An electron and a repulsive charge in a hard sphere with a magnetic field

In atomic units and without spin, H = ½(p + A)² + 1/r, with A = 0.2(−y, x, 0), in the continuum ball r < 3, with ψ = 0 at its wall. Enclose E, the lowest level with L_z = −1 and even parity in z. Levels are counted within that sector.

Bounds are rounded outwards (lower ones and floors down, upper ones up). Gaps come from the printed numbers.

Split off U = 0.02(x² + y²), which is at least 0 in the ball. The rest, including 0.2L_z, separates, and local energies bound its first levels:
level | orbital | at least
1 | 2p | 1.520
2 | 4f | 3.014
3 | 3p | 3.883

Try f = r(3 − r)Y(1, −1), where Y(ℓ, m) are normalized spherical harmonics with Condon–Shortley signs.
  (x² + y²)Y(1, −1) = r²[(4/5)Y(1, −1) − (2√14/35)Y(3, −1)], and ⟨r²⟩ = 15/4.
With ⟨½p²⟩ = 7/6 and ⟨1/r⟩ = 7/12, E ≤ 7/6 + 7/12 − 0.2 + 0.06 ≤ 1.610, and the variance is 0.3622. Temple's bound E ≥ ⟨H⟩ − variance/(ρ − ⟨H⟩) needs a floor ρ under level 2 but above ⟨H⟩, and 3.014 is one.

With ρ = 3.014 as the floor for level 2, the single function f gives E ≥ 1.6100 − 0.3622/1.404 ≥ 1.35. Two orthogonal functions, each normalized, do better:
function | row of H | row of H² | coefficient
r(3 − r)Y(1, −1) | 1.6100, 0.1355 | 2.954, 1.925 | 10
r(3 − r)(r − 15/8)Y(1, −1) | 0.1355, 4.2403 | 1.925, 24.440 | −1
That mixture has ⟨H⟩ ≈ 162.5303/101 ≈ 1.6092, ⟨H²⟩ ≈ 281.34/101 ≈ 2.786 and variance 0.196, so 1.46 ≤ E ≤ 1.61.

Lehmann's lower bound is Temple's for the best mixture. Here it and Ritz's upper bound use polynomials in r, x, y and z that vanish at the wall, and Δ ≈ 1.48 is the distance to level 2.
degree | functions | Lehmann from 3.014 | Ritz | gap/Δ | seconds, given the matrices
2 | 1 | 1.35 | 1.62 | 0.18 | 0.006
3 | 2 | 1.47 | 1.61 | 0.095 | 0.004
4 | 4 | 1.5763 | 1.5784 | 0.0014 | 0.004
5 | 6 | 1.5768 | 1.5783 | 0.0010 | 0.004
6 | 9 | 1.5781343 | 1.5781430 | 5.9e-6 | 0.004
8 | 16 | 1.578142567 | 1.578142584 | 1.1e-8 | 0.005

The best function has ⟨x² + y²⟩ ≈ 2.86 (f has 3.00), and its largest weights are 0.99987 on Y(1, −1) and 1.3e-4 on Y(3, −1) (uncertified).

Scaling the applied field:
factor | steps in s | level 2's floor before | after | lower | upper
0.1 | 0 | 3.194 | 3.194 | 1.70110 | 1.70111
0.3 | 0 | 3.154 | 3.154 | 1.66574 | 1.66575
0.7 | 0 | 3.074 | 3.074 | 1.60887 | 1.60888
1 | 0 | 3.014 | 3.014 | 1.57814 | 1.57815
1.3 | 0 | 2.954 | 2.954 | 1.55735 | 1.55736